Proving the ground-state spin of a dimer of σ-bonded four-orbital ions with 12 electrons as Hund's coupling varies

The cluster has eight orbitals and 12 electrons, with model parameters in eV:
- ions A and B: orbitals σ, a, b and c at ε = 0, with a, b and c raised by 0.5; U = 4, J = 0.8
Each atom has Σ εᵢnᵢ + U Σ nᵢ↑nᵢ↓, plus Kanamori's (U − 5J/2)nᵢnⱼ − 2J Sᵢ·Sⱼ + J(c†ᵢ↑c†ᵢ↓cⱼ↓cⱼ↑ + h.c.) for each pair of its orbitals. The hopping −t Σσ (c†ᵢσ cⱼσ + h.c.) has t = 1.4 for A(σ)–B(σ).

Let H(λ) be this Hamiltonian with J multiplied by λ. E(S) is the finite model's lowest energy with 12 electrons and total spin S. Which spin is lowest at each point of 0.4 ≤ λ ≤ 1?

Lower bounds are rounded down, intervals where the spin is proved are rounded inwards, and those that contain a crossing outwards. Percentages come from the printed intervals.

Values on a grid prove nothing in between, but each E is a minimum of functions linear in λ, and so is concave. It therefore lies above the chord through any two lower bounds, between their points, and below the straight line ⟨H(λ)⟩ of any one trial state, whose slope is that state's energy of the J terms per unit λ. The lower bounds below come from verified Cholesky factorizations (the numbers of multiplets are 336 for S = 0 and 70 for S = 2; 0.4 s in all), and the lines from the lowest state at each point, rounded upwards.

λ | E(0) ≥ | line above E(0) | E(2) ≥ | line above E(2) | other spins ≥
0.4 | 102.6396 | 123.6359 − 52.4903λ | 102.8335 | 124.0805 − 53.1173λ | 102.6963
0.7 | 86.8720 | 123.7001 − 52.6114λ | 86.8818 | 124.146 − 53.2343λ | 86.9804
0.715 | 86.0828 | 123.7029 − 52.6154λ | 86.0833 | 124.151 − 53.2414λ | 86.1935
1 | 71.0787 | 123.7497 − 52.6709λ | 70.8875 | 124.2922 − 53.4046λ | 71.0890

The lines above E(0) from λ = 0.4 and 0.7 meet at λ ≈ 0.53014, at a height of 95.8087. The nearest rival chord, under the other spins, is at 95.8787 there and clears both ends too, so S = 0 on that whole interval. The points were chosen one at a time, each near the middle of a long stretch that was still open. Using every interval's chords and the lines from its two ends, they decide this much:

point added | proved | share of the range left open
0.4 and 1 | S = 0 on (0.4, 0.665); S = 2 on (0.763, 1) | 16%
0.7 | S = 0 on (0.4, 0.7137); S = 2 on (0.717, 1) | 0.55%
0.715 | S = 0 on (0.4, 0.71558); S = 2 on (0.71601, 1) | 0.072%

The singlet and the quintet cross somewhere in 0.71558 ≤ λ ≤ 0.71601. At λ = 0.715 their lines' slopes are −52.6154 and −53.2414, so raising λ favours the quintet.